Raising a lower bound with T1 and T2 operators, a few at a time: 6 electrons in 5 orbitals of [CH₃O···H···SH]⁻ with H1 1.36 Å from O and 1.44 Å from S

The reacting complex [CH₃O···H···SH]⁻, with H1 1.36 Å from O and 1.44 Å from S, in a straight line. Bond lengths in Å: O–C 1.41. We keep 6 electrons in 5 localized RHF/cc-pVDZ orbitals, and freeze the other 30. Filled in the mean field: 1 = σ(H1–O), 2 = σ(O–C), 3 = sp(O). Empty: 4 = σ*(O–C), 5 = σ*(O–H1–S).

Let a_p and b_p remove an up and a down electron from orbital p, and E_pq = a_p†a_q + b_p†b_q. Then H = Σ h_pq E_pq + ½ Σ (pq|rs) (E_pq E_rs − δ_qr E_ps) is defined by these rounded integrals, with h_pq = h_qp and (pq|rs) = (qp|rs) = (rs|pq). Any others are set to zero. That can drop small repulsion integrals, apart from their mean field, which we add to h. With that and the rounding, this H is only a model of the active space. Energies are in millihartree.
h11 = −3452, h22 = −3595, h33 = −3675, h44 = −2454, h55 = −1542, h12 = −229, h13 = −243, h14 = −34, h15 = −624, h23 = −327, h24 = −681, h25 = 71, h34 = −27, h35 = −30, h45 = 37
(11|11) = 788, (11|22) = 564, (11|33) = 611, (11|44) = 530, (11|55) = 501, (22|22) = 788, (22|33) = 559, (22|44) = 694, (22|55) = 340, (33|33) = 873, (33|44) = 543, (33|55) = 371, (44|44) = 669, (44|55) = 324, (55|55) = 578
(12|12) = 39, (13|13) = 49, (14|14) = 28, (15|15) = 105, (23|23) = 34, (24|24) = 183, (25|25) = 10, (34|34) = 44, (35|35) = 18
(11|12) = 42, (11|13) = 57, (11|14) = 16, (11|15) = 132, (11|24) = 157, (11|34) = −20, (11|35) = 34, (22|12) = 36, (22|13) = −22, (22|14) = 33, (22|15) = 118, (22|23) = 42, (22|24) = 77, (22|25) = −11, (22|34) = 61, (22|35) = −13, (22|45) = −12, (33|12) = −26, (33|14) = −33, (33|15) = 149, (33|23) = 25, (33|24) = 173, (33|25) = −34, (33|34) = −27, (33|45) = −40, (44|12) = 23, (44|14) = 24, (44|15) = 113, (44|23) = 25, (44|24) = 49, (44|25) = −11, (44|34) = 46, (44|45) = −15, (55|12) = 11, (55|13) = 29, (55|15) = −40, (55|24) = 71, (55|25) = 17, (55|34) = −14, (55|35) = 27
(12|14) = 27, (12|15) = 10, (12|24) = 12, (12|25) = 15, (12|45) = 13, (13|15) = 11, (13|23) = −26, (13|34) = −30, (13|35) = 27, (14|25) = 11, (14|45) = 13, (15|24) = 58, (15|25) = −10, (23|24) = 28, (23|34) = 29, (23|35) = −17, (34|35) = −18

E₀ is the lowest energy of this finite-basis H for N↑ = 3 up and N↓ = 3 down electrons. Write u_p = a_p†a_p and d_p = b_p†b_p for the occupations. ⟨H⟩ is linear in the moments, the expectation values of normal-ordered products, which make up the reduced density matrices (RDMs). As H is real, we can take the state to be real, so that a product and its adjoint have the same moment. We also average every state over exchanging up and down, so that ⟨d1⟩ = ⟨u1⟩ and so on. Minimizing ⟨H⟩ over all values of the moments that meet a chosen set of necessary conditions is a semidefinite program, and gives a lower bound (the variational 2-RDM method, or bootstrap).

The N-representability conditions that we impose are:
- Sum rules: ⟨(N↑ − 3)X⟩ = ⟨(N↓ − 3)X⟩ = 0, where X is 1, a_p†a_q or b_p†b_q.
- The square O†O has ⟨O†O⟩ ≥ 0 for every real combination O of the operators in a chosen basis, so that their moment matrix ⟨A†B⟩ is positive semidefinite. It has a block for each way of changing N↑ and N↓, up to exchanging them: a†a (with b†b and 1), a†b, aa, ba, a†a†, a†b†, a and a†. Complete blocks give the P (pair), Q (hole pair) and G (particle–hole) conditions.

For a cubic operator O, the three-body terms cancel in the anticommutator {O†, O} = O†O + OO†, which we take as its square. So ⟨{O†, O}⟩ ≥ 0 is one more condition on the same moments (Erdahl). Cubic operators in the basis get blocks of their own, with entries ⟨{A†, B}⟩. The blocks are a†aa (with b†ba) and b†aa, which if complete give the T2 condition, and aaa and baa, which give T1. As in the T2′ condition, block a†aa can also take linear operators L′ and L″, through ⟨(O + L′)†(O + L′) + (O + L″)(O + L″)†⟩ ≥ 0. We still write this as ⟨{O†, O}⟩, counting L′ and L″ among O's terms and marking them, as in a1′ and a1″.

This H is small enough to diagonalize, so we do that first. To make a trial state, we take the main kets of the exact lowest state, and optimize and round their amplitudes. This trial state, which we don't normalize, gives an upper bound. In its kets, pq creates the singlet pair a_p†b_q† + a_q†b_p†, and pp creates a_p†b_p†.
ψ = 1000|11 22 33⟩ − 94|11 33 44⟩ − 60|22 33 55⟩ − 22|11 22 44⟩ − 19|15 24 33⟩ − 17|15 22 33⟩ − 15|22 33 44⟩ − 14|11 23 44⟩ − 9|12 33 55⟩ + 8|11 22 45⟩ + 8|12 33 45⟩ − 7|11 22 55⟩ − 7|12 33 44⟩ − 6|13 22 55⟩ + 6|33 44 55⟩ − 5|24 33 55⟩ + 4|11 25 33⟩ − 4|11 33 55⟩ − 4|13 22 44⟩ + 2|11 22 35⟩ + 2|11 24 35⟩ + 2|15 22 34⟩ + |11 22 34⟩ − |11 25 44⟩ + |11 35 44⟩ − |13 24 55⟩ + |13 44 55⟩ − |14 22 55⟩ + |22 34 55⟩ + |22 44 55⟩ + |23 44 55⟩
Its energy is U ≈ −12333.684, and its correlation energy, counted from its first ket, is 31. The orbitals hold 1.99, 1.98, 2.00, 0.02 and 0.01 electrons. By the gap we mean U minus the lower bound, and by a gain or loss a rise or fall of the lower bound. We also use E₀ to judge our progress and decide when to stop.

We start with every linear and quadratic operator in the basis. The bound is then −12334.533.

At each step we look for single operators or small groups that would rule out the current minimizer, and shortlist them, mainly by cheap estimates that use ψ. We try each candidate by solving again, and keep the one that raises the bound most per operator. Those that we show or work through are picked afterwards: the winner, and a sample that favours large gains and violations. Choices are made before rounding, and ties or very near ties are broken arbitrarily. Gains, losses and computed bounds follow from the rounded gaps, so a very small gain or loss shows as zero. Moments, matrix entries, weights and other diagnostics are each rounded from unrounded values, so they can disagree in the last digits, or show as zero when small. Numbers are computed in floating point unless they are called proved. Proved bounds are rounded outwards, and the windows between them come from the printed numbers, as do percentages. By the minimizer we mean the optimal moments, taken near their analytic centre if they aren't unique.

The dual solution is a certificate: it writes ⟨H⟩ as the bound plus nonnegative terms, such as weighted squares. A term's slack is its value in ψ, so the slacks add up to the gap and show where the bound, or ψ, falls short. In a tight certificate, an operator's square can therefore have a large weight only if the operator nearly annihilates ψ. A certificate's split into squares isn't unique, so squares that we quote in different places can come from different splits.

Step 1. The gap is 0.849. We try 14 candidates, and show 7.
Slack in each block or other part of the certificate, leaving out any that rounds to zero: a†a 0.58, a†b 0.08, ba 0.04, a†a† 0.07, a†b† 0.08.
Terms with most slack, taking at most one from each block: the square of a1†a2 + b1†b2 − 0.93 a4†a5 − 0.93 b4†b5 + … with weight 46 has 0.25; the square of a1†a5† − 0.97 a2†a4† + 0.3 a3†a5† + 0.24 a1†a3† + … with weight 102 has 0.06.
Gains from some candidates: b1†a5a1, b4†a4a1 and b4†a5a2 → 0.013; b1†a5a2 and b2†a5a1 → 0.052; b2†a5a1 → 0.004; b4†a4a1 and b4†a5a2 → 0.008; b4†a4a2 → 0.003; b4†a4a2 and b5†a4a1 → 0.033; b4a5a1 and b5a5a2 → 0.012.
A larger group can help where its members can't. So when progress is slow, we may also add many of a block's operators at once, and repeatedly drop those that the certificate needs least. Of the groups along the way that are small enough for one step (never over 14) and keep over 15% of the gain that the pruning starts with, we take the one that gains most per operator. Blocks that are hardly violated or lack fewer than four operators are left out. A dash means that the operators added gain too little to be worth pruning, or that pruning left no such group. In block a†aa the pruning starts from only 64 of the missing operators.
block | lowest eigenvalue if complete | missing operators | gain from all | group left by pruning | its gain | per operator
a†aa | −0.0022 | 185 | 0.820 | u2a1, a2†a4a1, u2a5, u3a1, u4a1, u4a5, b1†b5a1, b1†b2a2, b1†b4a2, d1a5, b2†b1a2, d4a5, a1′, a1″ | 0.081 | 0.0058
b†aa | −0.0010 | 50 | 0.724 | b1†a4a1, b1†a5a2, b1†a5a4, b2†a4a1, b2†a5a1, b2†a4a2, b2†a4a3, b4†a2a1, b4†a5a4, b5†a2a1, b5†a5a4 | 0.415 | 0.038
baa | −0.0010 | 50 | 0.677 | b1a2a1, b2a2a1, b3a3a1, b4a4a1, b5a4a1, b4a5a1, b5a5a1, b3a3a2, b4a4a2, b5a5a2, b4a4a3, b1a5a4, b5a5a4 | 0.406 | 0.031
We keep b1†a4a1, b1†a5a2, b1†a5a4, b2†a4a1, b2†a5a1, b2†a4a2, b2†a4a3, b4†a2a1, b4†a5a4, b5†a2a1 and b5†a5a4.

In tables, O combines the new operators, and perhaps some already in the basis, so that its square has a negative average at the minimizer.

Step 2. The gap is 0.434. We try 30 candidates, and show 5.
Slack by part: a†a 0.244, a†b 0.033, ba 0.021, a†a† 0.020, a†b† 0.041, b†aa 0.075.
Terms with most slack: the square of a2†a4 + b2†b4 + 0.42 a1†a5 + 0.42 b1†b5 + … with weight 399 has 0.12; the square of b1†a4a1 + 0.7 b2†a5a1 + 0.5 b1†a5a2 − 0.34 b2†a4a2 + … with weight 350 has 0.038.
The minimizer has ⟨u4d5⟩ = 0.0014 (0.0009 in ψ). For A = b4†a5a4, B = b5†a5a1 and C = b2†a4a1,
⟨{A†, A}⟩ = ⟨u4⟩ + ⟨u4u5⟩ − ⟨u4d4⟩ − ⟨u4d5⟩ = 0.00075
⟨{A†, B}⟩ = −⟨a1†b4†b5a4⟩ = 0.00018, ⟨{B†, B}⟩ = ⟨u5⟩ + ⟨u1u5⟩ − ⟨u1d5⟩ − ⟨u5d5⟩ = 0.00036
⟨{A†, C}⟩ = ⟨a1†b4†b2a5⟩ = 0.00302, ⟨{B†, C}⟩ = −⟨a2†b5†b4a5⟩ = −0.00015, ⟨{C†, C}⟩ = ⟨u2⟩ + ⟨u1u4⟩ − ⟨u1d2⟩ − ⟨u2d4⟩ = 0.0128
So O = A − 0.5B − 0.24C has ⟨{O†, O}⟩ = −0.000088, against 0.000066 in ψ.
Adding b5†a5a1 gains 0.011.
Other candidates:
add | O | ⟨{O†, O}⟩ | in ψ | gain
b1†a2a1, b4†a4a2 | b4†a4a2 − 0.9 b1†a4a1 + 0.7 b1†a2a1 − 0.3 b1†a5a2 − 0.02 b1†a5a4 | −0.00037 | 0.00035 | 0.037
b1†a5a1 | b1†a5a1 − 0.6 b4†a5a4 − 0.5 b2†a5a1 + 0.01 b5†a2a1 | −0.00013 | 0.00010 | 0.023
b2†a2a1 | b4†a5a4 − 0.35 b2†a4a1 − 0.3 b2†a2a1 + 0.014 b4†a2a1 | −0.000049 | 0.000042 | 0.016
b4†a4a2 | b4†a4a2 − 0.7 b1†a4a1 + 0.5 b2†a4a2 − 0.3 b1†a5a2 + 0.2 b2†a4a1 − 0.03 b4†a2a1 | −0.00012 | 0.00024 | 0.032
We keep b4†a4a2, which takes two electrons from σ(O–C) and σ*(O–C) and puts one into σ*(O–C).

Step 3. The gap is 0.402. We try 29 candidates, and show 10.
The minimizer has ⟨u4d5⟩ = 0.0014 (0.0009 in ψ) and ⟨d1a2†a4⟩ = −0.0003 (0.0004 in ψ; coefficient 628 in ⟨H⟩, counting every term with this moment). For A = b4†a5a4, B = b2†a4a1, C = b4†a4a1 and D = b4†a2a1,
⟨{A†, A}⟩ = ⟨u4⟩ + ⟨u4u5⟩ − ⟨u4d4⟩ − ⟨u4d5⟩ = 0.000740
⟨{A†, B}⟩ = ⟨a1†b4†b2a5⟩ = 0.00301, ⟨{B†, B}⟩ = ⟨u2⟩ + ⟨u1u4⟩ − ⟨u1d2⟩ − ⟨u2d4⟩ = 0.01289
⟨{A†, C}⟩ = −⟨u4a1†a5⟩ + ⟨d4a1†a5⟩ = −0.00017, ⟨{B†, C}⟩ = ⟨a2†a4⟩ − ⟨d1a2†a4⟩ − ⟨d4a2†a4⟩ = 0.00097, ⟨{C†, C}⟩ = ⟨u4⟩ + ⟨u1u4⟩ − ⟨u1d4⟩ − ⟨u4d4⟩ = 0.00168
⟨{A†, D}⟩ = ⟨a1†a2†a5a4⟩ = 0.0191, ⟨{B†, D}⟩ = −⟨a2†b2†b4a4⟩ = 0.093, ⟨{C†, D}⟩ = ⟨u1a2†a4⟩ − ⟨d4a2†a4⟩ = 0.000, ⟨{D†, D}⟩ = ⟨u4⟩ + ⟨u1u2⟩ − ⟨u1d4⟩ − ⟨u2d4⟩ = 0.98
So O = A − 0.36B + 0.3C + 0.01D has ⟨{O†, O}⟩ = −0.00011, against 0.000067 in ψ.
Adding b4†a4a1 gains 0.021.
Gains from other candidates: b1†a2a1 → 0.005; b1†a4a2 → 0.018; b2†a2a1 → 0.015; b2†a3a1 → 0.004; b2†a5a3 → 0.007; b2†a5a4 → 0.011; b3†a4a3 → 0.003; b4†a3a2 → 0.007; b4†a5a2 → 0.014.
We keep b4†a4a1, which takes two electrons from σ(H1–O) and σ*(O–C) and puts one into σ*(O–C). The new certificate has b4†a4a1 in the square of b4†a5a4 − 0.39 b2†a4a1 + 0.29 b1†a4a1 + 0.13 b4†a4a1 + …, with weight 345, and its cross terms with b4†a4a1 supply 90 of the coefficient 452 of ⟨d4a1†a5⟩ in ⟨H⟩.

Step 4. The gap is 0.381. We try 29 candidates.
As a check, we then solve for each operator not yet in block b†aa, with these gains: b1†a2a1 → 0.003; b1†a3a1 → 0.006; b1†a5a1 → 0.015; b1†a3a2 → 0.001; b1†a4a2 → 0.016; b1†a4a3 → 0.001; b1†a5a3 → 0.003; b2†a2a1 → 0.004; b2†a3a1 → 0.005; b2†a3a2 → 0.003; b2†a5a2 → 0.007; b2†a5a3 → 0.009; b2†a5a4 → 0.008; b3†a2a1 → 0.002; b3†a3a1 → 0.004; b3†a4a1 → 0.012; b3†a5a1 → 0.011; b3†a3a2 → 0.002; b3†a4a2 → 0.012; b3†a5a2 → 0.004; b3†a4a3 → 0.004; b3†a5a3 → 0.006; b3†a5a4 → 0.002; b4†a3a1 → 0.005; b4†a5a1 → 0.003; b4†a3a2 → 0.006; b4†a5a2 → 0.005; b4†a4a3 → 0.003; b4†a5a3 → 0.001; b5†a3a1 → 0.007; b5†a4a1 → 0.003; b5†a5a1 → 0.003; b5†a3a2 → 0.003; b5†a4a2 → 0.001; b5†a5a2 → 0.002; b5†a4a3 → 0.001; b5†a5a3 → 0.002.
The best of these is also the best of our candidates. We keep b1†a4a2, which takes two electrons from σ(O–C) and σ*(O–C) and puts one into σ(H1–O). Since b1†a4a2 puts an electron into the nearly full σ(H1–O), and its adjoint puts an electron into the nearly full σ(O–C), both nearly annihilate ψ, and its square averages to only 0.0003 there. The new certificate has b1†a4a2 in the square of b4†a5a4 − 0.63 b5†a5a4 + 0.47 b1†a4a2 − 0.27 b2†a4a1 + …, with weight 302, and its cross terms with b1†a4a2 supply 76 of the coefficient 78 of ⟨a1†b1†b2a2⟩ in ⟨H⟩.

Step 5. The gap is 0.365. We try 30 candidates, and show 4.
The minimizer has ⟨u4d5⟩ = 0.0013 (0.0009 in ψ). For A = b1†a5a1, B = b4†a5a4, C = b2†a5a1 and D = b5†a2a1,
⟨{A†, A}⟩ = ⟨u1⟩ + ⟨u1u5⟩ − ⟨u1d1⟩ − ⟨u1d5⟩ = 0.000404
⟨{A†, B}⟩ = −⟨a1†b4†b1a4⟩ = 0.000494, ⟨{B†, B}⟩ = ⟨u4⟩ + ⟨u4u5⟩ − ⟨u4d4⟩ − ⟨u4d5⟩ = 0.00078
⟨{A†, C}⟩ = ⟨a1†a2⟩ − ⟨d1a1†a2⟩ − ⟨d5a1†a2⟩ = 0.000111, ⟨{B†, C}⟩ = −⟨a1†b4†b2a4⟩ = 0.000005, ⟨{C†, C}⟩ = ⟨u2⟩ + ⟨u1u5⟩ − ⟨u1d2⟩ − ⟨u2d5⟩ = 0.00026
⟨{A†, D}⟩ = −⟨a1†b2†b5a5⟩ = −0.0092, ⟨{B†, D}⟩ = 0, ⟨{C†, D}⟩ = −⟨a2†b2†b5a5⟩ = 0.0029, ⟨{D†, D}⟩ = ⟨u5⟩ + ⟨u1u2⟩ − ⟨u1d5⟩ − ⟨u2d5⟩ = 0.98
So O = A − 0.6B − 0.5C + 0.01D has ⟨{O†, O}⟩ = −0.000066, against 0.00010 in ψ.
Adding b1†a5a1 gains 0.014.
Other candidates:
add | O | ⟨{O†, O}⟩ | in ψ | gain
b1†a2a1 | b1†a4a1 − 0.9 b4†a4a2 − 0.8 b1†a2a1 + 0.3 b1†a5a2 + 0.02 b1†a5a4 + 0.01 b4†a2a1 | −0.00019 | 0.00038 | 0.007
b2†a2a1, b2†a5a2, b3†a5a2 | b2†a5a2 + 0.5 b2†a4a1 + 0.4 b2†a2a1 + 0.4 b2†a5a1 − 0.2 b3†a5a2 − 0.02 b4†a2a1 | −0.00013 | 0.00021 | 0.027
b2†a5a2, b3†a5a2 | b2†a5a2 + 0.48 b2†a4a1 − 0.2 b4†a4a1 − 0.13 b3†a5a2 − 0.016 b4†a2a1 − 0.01 b5†a2a1 | −0.000039 | 0.00014 | 0.014
We keep b1†a5a1, which takes two electrons from σ(H1–O) and σ*(O–H1–S) and puts one into σ(H1–O). The new certificate has b1†a5a1 in the square of b2†a4a2 − 0.92 b2†a5a1 + 0.43 b1†a5a1 + 0.37 b4†a4a2 + …, with weight 291, and its cross terms with b1†a5a1 supply −233 of the coefficient −916 of ⟨a1†a2⟩ in ⟨H⟩.

Step 6. The gap is 0.351. We try 30 candidates, and show 3.
add | O | ⟨{O†, O}⟩ | in ψ | gain
b2†a2a1, b2†a5a2, b3†a5a2, b5†a5a1 | b2†a5a2 + 0.6 b2†a2a1 − 0.6 b5†a5a1 + 0.5 b2†a4a1 − 0.1 b3†a5a2 − 0.02 b4†a2a1 | −0.00025 | 0.00024 | 0.044
b3†a4a3 | b4†a5a4 − 0.8 b3†a4a3 − 0.4 b2†a4a1 + 0.2 b4†a4a1 − 0.1 b2†a4a3 + 0.016 b4†a2a1 | −0.000059 | 0.000034 | 0.005
b5†a5a1 | b5†a5a1 + 0.9 b4†a5a4 + 0.8 b1†a5a1 − 0.5 b2†a4a1 + 0.5 b4†a4a1 + 0.02 b4†a2a1 | −0.00018 | 0.00017 | 0.009
We keep b2†a2a1, b2†a5a2, b3†a5a2 and b5†a5a1. Since b3†a5a2 puts an electron into the nearly full sp(O), and its adjoint puts an electron into the nearly full σ(O–C), both nearly annihilate ψ, and its square averages to only 0.010 there.

Step 7. The gap is 0.307. We try 29 candidates, and show 2.
Terms with most slack: the square of a2†a4 + b2†b4 + 0.67 b1†b5 + 0.67 a1†a5 + … with weight 298 has 0.09; the square of b2†a4a2 + 0.92 b4†a5a4 − 0.85 b2†a5a1 − 0.71 b5†a5a4 + … with weight 173 has 0.024.
add | O | ⟨{O†, O}⟩ | in ψ | gain
b1†a2a1, b5†a4a1 | b1†a4a1 − 0.9 b1†a2a1 + 0.34 b2†a4a2 + 0.23 b1†a5a2 − 0.2 b5†a4a1 + 0.02 b1†a5a4 | −0.000072 | 0.00024 | 0.008
b4†a3a1 | (no short one found with round coefficients and a sizeable violation) | – | – | 0.013
We keep b4†a3a1, which takes two electrons from σ(H1–O) and sp(O) and puts one into σ*(O–C).

Step 8. The gap is 0.294. We try 29 candidates, and show 1.
Slack by part: a†a 0.148, a†b 0.027, ba 0.024, a†a† 0.023, a†b† 0.026, b†aa 0.046.
add | O | ⟨{O†, O}⟩ | in ψ | gain
b3†a4a1 | (no short one found with round coefficients and a sizeable violation) | – | – | 0.018
We keep b3†a4a1, which takes two electrons from σ(H1–O) and σ*(O–C) and puts one into sp(O).

Step 9. The gap is 0.276. We try 29 candidates, and show 2.
add | O | ⟨{O†, O}⟩ | in ψ | gain
b1†a2a1, b5†a4a1 | b1†a2a1 + 0.7 b1†a5a1 − 0.3 b1†a4a1 + 0.2 b5†a4a1 − 0.014 b1†a5a4 − 0.01 b4†a2a1 | −0.000072 | 0.00014 | 0.009
b2†a5a3, b3†a5a1 | (no short one found with round coefficients and a sizeable violation) | – | – | 0.022
We keep b2†a5a3 and b3†a5a1. To see why b2†a5a3 and b4†a3a1 go together, note that b2†a5a3|15 24 33⟩ = b4†a3a1|11 22 33⟩ and b2†a5a3|12 33 45⟩ = −b4†a3a1|11 22 33⟩. In ψ, |15 24 33⟩, |12 33 45⟩ and |11 22 33⟩ have amplitudes −19, 8 and 1000, so they cancel in b2†a5a3 + 0.027 b4†a3a1. Its square averages to 0.00071 in ψ, against 0.0014 for b2†a5a3 alone. The new certificate has b2†a5a3 in the square of b2†a5a1 + 0.97 b2†a5a3 + 0.93 b1†a4a1 + 0.56 b1†a5a2 + …, with weight 105.

Step 10. The gap is 0.254. We try 30 candidates, and show 7.
Gains from some candidates: b1†a2a1 and b3†a4a2 → 0.011; b1†a3a2 → 0.002; b1†a4a3 and b3†a4a2 → 0.014; b1†a5a3 → 0.003; b2†a3a1 → 0.008; b3†a2a1 → 0.003; b3†a4a2 → 0.007.
We again add many operators at once and prune them. In block a†aa the pruning starts from only 64 of the missing operators.
block | lowest eigenvalue if complete | missing operators | gain from all | group left by pruning | its gain | per operator
a†aa | −0.00040 | 185 | 0.225 | – | – | –
b†aa | −0.00018 | 27 | 0.129 | b1†a5a3, b2†a5a4, b3†a4a2, b3†a5a3, b4†a5a1, b4†a3a2, b5†a3a1, b5†a4a1, b5†a3a2 | 0.072 | 0.0080
baa | −0.00020 | 50 | 0.097 | b1a2a1, b2a2a1, b5a2a1, b3a3a1, b4a4a1, b5a4a1, b4a5a1, b2a3a2, b3a3a2, b3a4a2, b4a4a2, b5a5a2, b4a4a3, b5a5a3 | 0.026 | 0.0019
We keep b1†a5a3, b2†a5a4, b3†a4a2, b3†a5a3, b4†a5a1, b4†a3a2, b5†a3a1, b5†a4a1 and b5†a3a2.

Step 11, showing only what we keep:
step | gap | add | O | ⟨{O†, O}⟩ | in ψ | gain
11 | 0.182 | b4†a4a3 | (no short one found with round coefficients and a sizeable violation) | – | – | 0.006

Step 12. The gap is 0.176. We try 19 candidates, and show 4.
Slack by part: a†a 0.104, a†b 0.009, ba 0.008, a†a† 0.004, a†b† 0.012, b†aa 0.039.
Gains from some candidates: b1†a2a1 → 0.002; b1†a2a1, b2†a3a1, b3†a2a1 and b4†a5a3 → 0.020; b3†a5a4 → 0.004; b4†a5a3 → 0.005.
We again add many operators at once and prune them. In block a†aa the pruning starts from only 64 of the missing operators.
block | lowest eigenvalue if complete | missing operators | gain from all | group left by pruning | its gain | per operator
a†aa | −0.00023 | 185 | 0.147 | – | – | –
b†aa | −0.000083 | 17 | 0.051 | b3†a5a4, b4†a5a3 | 0.012 | 0.0060
baa | −0.000062 | 50 | 0.034 | – | – | –
We keep b3†a5a4 and b4†a5a3.

Step 13, showing only what we keep:
step | gap | add | O | ⟨{O†, O}⟩ | in ψ | gain
13 | 0.164 | b2†a3a1, b4†a5a2 | (no short one found with round coefficients and a sizeable violation) | – | – | 0.010

Step 14. The gap is 0.154. We try 14 candidates, and show 4.
Gains from some candidates: b1†a2a1 → 0.002; b1†a4a3 → 0.002; b3†a4a3 → 0.003; b5†a5a3 → 0.003.
We again add many operators at once and prune them. In block a†aa the pruning starts from only 64 of the missing operators.
block | lowest eigenvalue if complete | missing operators | gain from all | group left by pruning | its gain | per operator
a†aa | −0.00021 | 185 | 0.125 | – | – | –
b†aa | −0.000067 | 13 | 0.029 | b2†a3a2, b3†a2a1 | 0.008 | 0.0040
baa | −0.000055 | 50 | 0.018 | – | – | –
We keep b2†a3a2 and b3†a2a1.

Steps 15 to 21, showing only what we keep:
step | gap | add | O | ⟨{O†, O}⟩ | in ψ | gain
15 | 0.146 | b1†a2a1 | (no short one found with round coefficients and a sizeable violation) | – | – | 0.004
16 | 0.142 | b3†a3a1 | (no short one found with round coefficients and a sizeable violation) | – | – | 0.004
17 | 0.138 | b1†a4a3 | (no short one found with round coefficients and a sizeable violation) | – | – | 0.002
18 | 0.136 | b3†a4a3 | (no short one found with round coefficients and a sizeable violation) | – | – | 0.002
19 | 0.134 | b3†a3a2 | (no short one found with round coefficients and a sizeable violation) | – | – | 0.002
20 | 0.132 | b1†a3a2 | (no short one found with round coefficients and a sizeable violation) | – | – | 0.002
21 | 0.130 | b5†a5a3 | (no short one found with round coefficients and a sizeable violation) | – | – | 0.002

At steps 4, 6, 11, 13, 15, 17 and 18 we also tried adding many operators at once and pruning them, but got no better small group. With 46 operators added, the bound is −12333.812 and the gap is 0.128. We stop here, after trying two more steps and undoing them, because they gain little per operator. The first one's best candidate, b5†a4a3, would gain only 0.000. Adding many operators at once and pruning them gives no better small group.

Gains from completing one block: a†aa → 0.099; b†aa → 0.003; aaa → 0.000; baa → 0.006.
Completing every cubic block would leave a gap of 0.028.

To see which of the first 18 choices still matter, we take each out of the final basis in turn:
operators | gain when added | loss if removed now
b1†a4a1, b1†a5a2, b1†a5a4, b2†a4a1, b2†a5a1, b2†a4a2, b2†a4a3, b4†a2a1, b4†a5a4, b5†a2a1, b5†a5a4 | 0.415 | 0.330
b4†a4a2 | 0.032 | 0.004
b4†a4a1 | 0.021 | 0.001
b1†a4a2 | 0.016 | 0.003
b1†a5a1 | 0.014 | 0.004
b2†a2a1, b2†a5a2, b3†a5a2, b5†a5a1 | 0.044 | 0.025
b4†a3a1 | 0.013 | 0.005
b3†a4a1 | 0.018 | 0.004
b2†a5a3, b3†a5a1 | 0.022 | 0.010
b1†a5a3, b2†a5a4, b3†a4a2, b3†a5a3, b4†a5a1, b4†a3a2, b5†a3a1, b5†a4a1, b5†a3a2 | 0.072 | 0.075
b4†a4a3 | 0.006 | 0.002
b3†a5a4, b4†a5a3 | 0.012 | 0.007
b2†a3a1, b4†a5a2 | 0.010 | 0.010
b2†a3a2, b3†a2a1 | 0.008 | 0.006
b1†a2a1 | 0.004 | 0.004
b3†a3a1 | 0.004 | 0.002
b1†a4a3 | 0.002 | 0.002
b3†a4a3 | 0.002 | 0.002

The sum-of-squares certificate for the conditions that we chose, rounded to rational numbers and verified in exact arithmetic, proves E₀ ≥ −12333.813. These are some of its main squares:
weight | operator | slack
508 | b2†a4a2 + 0.45 b2†a4a3 − 0.32 b4†a5a1 − 0.26 b1†a5a1 + … | 0.005
499 | b1†a4a1 + 0.88 b2†a5a2 + 0.31 b3†a4a2 + 0.26 b2†a4a1 + … | 0.007
431 | b4†a5a4 + 0.4 b2†a2a1 − 0.38 b5†a5a4 − 0.32 b2†a4a1 + … | 0.003
407 | b2†a5a1 − 0.46 b5†a5a4 + 0.39 b1†a4a2 + 0.26 b3†a3a1 + … | 0.003
285 | b3†a4a2 − 0.49 b1†a5a1 − 0.47 b1†a5a3 + 0.42 b3†a4a3 + … | 0.001
204 | b3†a4a3 − 0.84 b4†a5a1 − 0.75 b3†a5a3 + 0.61 b2†a4a3 + … | 0.002

With the trial state, we have proved −12333.813 ≤ E₀ ≤ −12333.684, a window of 0.129, or 0.42% of ψ's correlation energy. Our earlier diagonalization gave E₀ ≈ −12333.711, so the lower bound is off by 0.102 and the upper by 0.027.